Effective mass along ∇x from the ground state's density, in a body-centred tetragonal lattice with space group I4/mmm

In the infinite continuum, H = −∇² + (∇²√ρ)/√ρ has ground state √ρ, where

ρ = 1 − 0.15 C₁ − 0.3 C₂
C₁ = cos x cos z + cos y cos z
C₂ = cos 2z

The coordinates are the phases of the reciprocal basis vectors, in which ∇² = ∂x² + ∂y² + 0.75∂z². For small k along ∇x the lowest band is φ|k|². Bound φ = m/m*, which is also a mean-field condensate's superfluid fraction at this density.

Bounds are rounded outwards (lower ones down, upper ones up). Percentages come from the printed numbers.

For periodic u, the state √ρ exp(iκ(x + u)) has energy κ²J, where J = ⟨ρ|∇(x + u)|²⟩ is a mean over the cell. The best u is exact to order κ², so φ = min J. Subdivision and a term-by-term estimate prove 0.4 ≤ ρ ≤ 1.34, so φ ≥ 0.4. By Cauchy–Schwarz, any conserved current also gives a lower bound. A uniform one gives φ ≥ 1/⟨1/ρ⟩ ≥ 0.93, and straight streamlines (Leggett) the mean of each line's harmonic mean, φ ≥ 0.99. At fixed x, ρ averages to 1, so no u(x) improves on φ ≤ 1.

Any u has a residual r = ∇·ρ∇(x + u), and correcting it would lower J by exactly ⟨r (−∇·ρ∇)⁻¹ r⟩. Replacing ρ there by its extremes puts the minimum between J − R/0.4 and J − R/1.34, where R = ⟨r (−∇²)⁻¹ r⟩. These six waves are needed, with −∇²f = tf:

wave | t | mean square
f₁ = sin x cos z | 1.75 | 1/4
f₂ = sin x cos y | 2 | 1/4
f₃ = sin 2x | 4 | 1/2
f₄ = sin x cos y cos 2z | 5 | 1/8
f₅ = sin 2x cos 2z | 7 | 1/4
f₆ = sin x cos 3z | 7.75 | 1/4

∇x·∇C₁ = −f₁ and ∇x·∇C₂ = 0. So u = 0 has r = 0.15 f₁ and R = 0.15²×(1/4)/1.75 ≈ 0.003214, giving 0.9919 ≤ φ ≤ 0.9977. Next vary u in f₁.

−∇·(C₁∇f₁) = (1/2) f₂ + (1/2) f₃ + (5/4) f₄ + (7/8) f₅
−∇·(C₂∇f₁) = (1/8) f₁ + (13/8) f₆

With coefficient c₁, J = 1 − 0.075 c₁ + 0.428125 c₁². Near its minimum, u = 0.088 f₁ has J ≈ 0.996715 and
r = −0.0007 f₁ + 0.0066 f₂ + 0.0066 f₃ + 0.0165 f₄ + 0.01155 f₅ + 0.0429 f₆.
Then R ≈ 8.19×10⁻⁵ (its largest parts being 72% from f₆, 8.3% from f₄ and 6.6% from f₃), so 0.99651 ≤ φ ≤ 0.99666. The best u has the symmetry of ∇x·∇ρ, and all such waves up to a cutoff give:

symmetrized waves in u | J ≤ | φ ≥ | φ ≤ | width/(1 − φ) | time
1 with t ≤ 1.75 | 0.99672 | 0.99651 | 0.99666 | 4.4% | 0.7 ms
3 with t ≤ 4 | 0.99671 | 0.99651 | 0.99665 | 4.1% | 0.6 ms
7 with t ≤ 7 | 0.99669 | 0.99652 | 0.99665 | 3.8% | 0.6 ms
17 with t ≤ 13 | 0.9966237 | 0.9966162 | 0.9966215 | 0.16% | 0.6 ms
38 with t ≤ 23 | 0.99662035 | 0.99661996 | 0.99662024 | 0.0083% | 1 ms
85 with t ≤ 40 | 0.99662017 | 0.99662014 | 0.99662017 | 0.00089% | 1 ms

So 1.00339129 ≤ m*/m ≤ 1.00339133. Second order in ρ − 1 gives 1 − 0.003214, which is provably too high, by about 4.9% of 1 − φ. Along ∇z, φ lies in [0.94666, 0.94667], so that direction is heavier.

Changing the modulation gives:

ρ | second order | certified φ
1 − 0.075 C₁ − 0.15 C₂ | 0.99920 | [0.99918, 0.99919]
1 + 0.075 C₁ + 0.15 C₂ | 0.99920 | [0.99920, 0.99921]
1 − 0.3 C₂ | 1 | 1
1 − 0.15 C₁ | 0.99679 | [0.99676, 0.99677]